Freezing one spin at a time: a lower bound for a 16-site piece of the square lattice in the Hubbard model

The sites, with one orbital each, lie on a square grid:

 1   2
 3   4   5   6   7
     8   9  10  11
        12  13
        14  15  16

The 21 nearest-neighbour bonds are 1–2, 3–4–5–6–7, 8–9–10–11, 12–13, 14–15–16, 1–3, 2–4, 4–8, 5–9, 6–10, 7–11, 9–12, 10–13, 12–14 and 13–15. The Hamiltonian is H = −t Σ hᵢⱼ + Σ εᵢnᵢ + U Σ nᵢ↑nᵢ↓, where hᵢⱼ = Σσ (c†ᵢσ cⱼσ + h.c.) hops along a bond. Here t = 1 and U = 8, so energies are in units of t. The site energy εᵢ is 1 on site 14, and 0 elsewhere.

We bound E₀, the lowest energy of this finite lattice model with 14 electrons, from below using only 16×16 matrices.

Bounds are rounded outwards (lower ones down, upper ones up), unless marked “about”. Gaps and percentages come from the printed numbers.

The one-electron levels are −2.964, −2.256, −1.850, −1.398, −0.862, −0.442, −0.238, 0 (twice), 0.428, 0.774, 0.914, 1.405, 2.068, 2.398 and 3.022, so 14 free electrons close a shell below a gap of 0.238. Minimizing the one-body part and the interaction separately gives about −20.02. From above, the best determinant found, with Sᶻ = 1, gives −6.576 and a matrix-product state of bond dimension 200 gives E₀ ≤ −8.497, a correlation energy of 1.921.

Every multiplet has a state with seven electrons of each spin. Write H = H↑ + H↓, where H↑ has the up spins' one-body terms and half of the interaction. The down electrons don't move in H↑ (a Falicov–Kimball model), so its minimum is found by freezing them on seven sites, raising those by 4, and filling the lowest seven levels. H↓ has the same minimum. There are 11,440 patterns, in 8,437 symmetry classes, and all were bounded in interval arithmetic in 0.5 s. These are the lowest eight and the highest two. A bond is cut if just one of its ends holds a frozen electron.

frozen on | equivalent patterns | bonds cut | moving electrons there | energy ≥
{2, 3, 5, 8, 14, 15, 16} | 1 | 11 | 0.35 | −5.8212
{2, 3, 5, 8, 13, 14, 16} | 1 | 15 | 0.44 | −5.7920
{2, 3, 7, 8, 11, 14, 16} | 1 | 11 | 0.35 | −5.7870
{1, 2, 3, 5, 8, 14, 16} | 1 | 10 | 0.33 | −5.7841
{2, 3, 6, 7, 11, 14, 16} | 1 | 10 | 0.33 | −5.7684
{2, 3, 8, 9, 13, 14, 16} | 1 | 14 | 0.44 | −5.7545
{1, 2, 3, 6, 11, 14, 16} | 1 | 10 | 0.33 | −5.7538
{7, 8, 11, 12, 13, 14, 16} | 1 | 9 | 0.32 | −5.7521
{2, 4, 5, 6, 8, 9, 10} | 2 | 6 | 0.34 | −3.6553
{4, 5, 6, 8, 9, 10, 12} | 1 | 7 | 0.29 | −3.6041

With {2, 3, 5, 8, 14, 15, 16} frozen, the filled levels are −2.607, −1.511, −1.099, −0.419, −0.085, −0.063 and −0.038, and the next is 1.280. Before rounding, the filled levels add up to the table's first energy, so E₀ ≥ 2×(−5.8212) = −11.6424. That closes 73% of the distance from −20.02 to the upper bound and leaves 164% of the correlation energy.

Nothing yet makes the frozen and the moving electrons share one density, as the two spins do at Sᶻ = 0 in any multiplet. Adding Σ wᵢ(nᵢ↑ − nᵢ↓) to H↑ and subtracting it from H↓ leaves H unchanged, and keeps the halves mirror images. A moving electron now pays wᵢ and a frozen one −wᵢ. The table gives mean densities per spin and site for the pattern above, each rounded on its own, and tuned values of w, with w₁ = 0.

equivalent sites | frozen | moving | trial state | w
1 | 0 | 0.92 | 0.49 | 0
2, 3 | 1 | 0.07 | 0.48 | −0.02
4 | 0 | 0.87 | 0.43 | 0.12
5 | 1 | 0.09 | 0.45 | 0.04
6 | 0 | 0.75 | 0.46 | 0.05
7 | 0 | 0.65 | 0.48 | 0
8 | 1 | 0.06 | 0.45 | −0.02
9 | 0 | 0.72 | 0.40 | 0.1
10 | 0 | 0.64 | 0.40 | 0.11
11 | 0 | 0.73 | 0.47 | −0.02
12 | 0 | 0.66 | 0.40 | 0.08
13 | 0 | 0.70 | 0.40 | 0.01
14 | 1 | 0.02 | 0.30 | −0.43
15 | 1 | 0.04 | 0.43 | 0.09
16 | 1 | 0.002 | 0.47 | −0.09

lowest patterns now | bonds cut | filled levels' sum ≥ | Σw over the pattern | energy ≥
{2, 3, 5, 8, 9, 13, 16} | 13 | −5.1518 | 0 | −5.1518
{2, 3, 6, 7, 10, 12, 14} | 12 | −5.3754 | −0.23 | −5.1454
{5, 7, 8, 10, 12, 13, 16} | 14 | −5.0135 | 0.13 | −5.1435
{1, 4, 5, 7, 10, 13, 16} | 15 | −4.9523 | 0.19 | −5.1423
{2, 3, 5, 6, 7, 8, 12} | 13 | −5.0317 | 0.11 | −5.1417
{1, 4, 7, 8, 11, 12, 13} | 12 | −4.9703 | 0.17 | −5.1403

So E₀ ≥ 2×(−5.1518) = −10.3036, and the gap shrinks by 43%, to 94% of the correlation energy. For other U and electron numbers N the same steps give:

U | N | a lowest pattern at w = 0 | bonds cut | E₀ ≥ | with tuned w | E₀ ≤ (determinant)
−4 | 14 | {1, 5, 7, 8, 10, 12, 15} | 19 | −39.463 | −39.210 | −36.269
0.5 | 14 | {2, 3, 4, 9, 13, 14, 16} | 14 | −18.930 | −18.528 | −18.389
2 | 14 | {2, 3, 8, 9, 13, 14, 16} | 14 | −16.297 | −15.553 | −13.990
4 | 14 | {2, 3, 5, 8, 13, 14, 16} | 15 | −14.076 | −13.009 | −10.037
16 | 14 | {7, 8, 11, 12, 13, 14, 16} | 9 | −10.055 | −8.600 | −4.931
8 | 8 | {8, 14, 15, 16} | 4 | −15.155 | −14.035 | −10.806
8 | 10 | {2, 7, 11, 14, 16} | 7 | −15.216 | −14.017 | −10.050
8 | 12 | {1, 2, 7, 11, 14, 16} | 7 | −14.135 | −12.637 | −8.622
8 | 16 | {1, 4, 6, 9, 11, 13, 14, 16} | 21 | −8.153 | −7.283 | −4.022
8 | 18 | {1, 4, 5, 6, 9, 10, 11, 13, 14} | 13 | 4.584 | 6.028 | 9.841
8 | 20 | {2, 4, 5, 6, 9, 10, 12, 13, 14, 15} | 7 | 18.399 | 19.835 | 24.008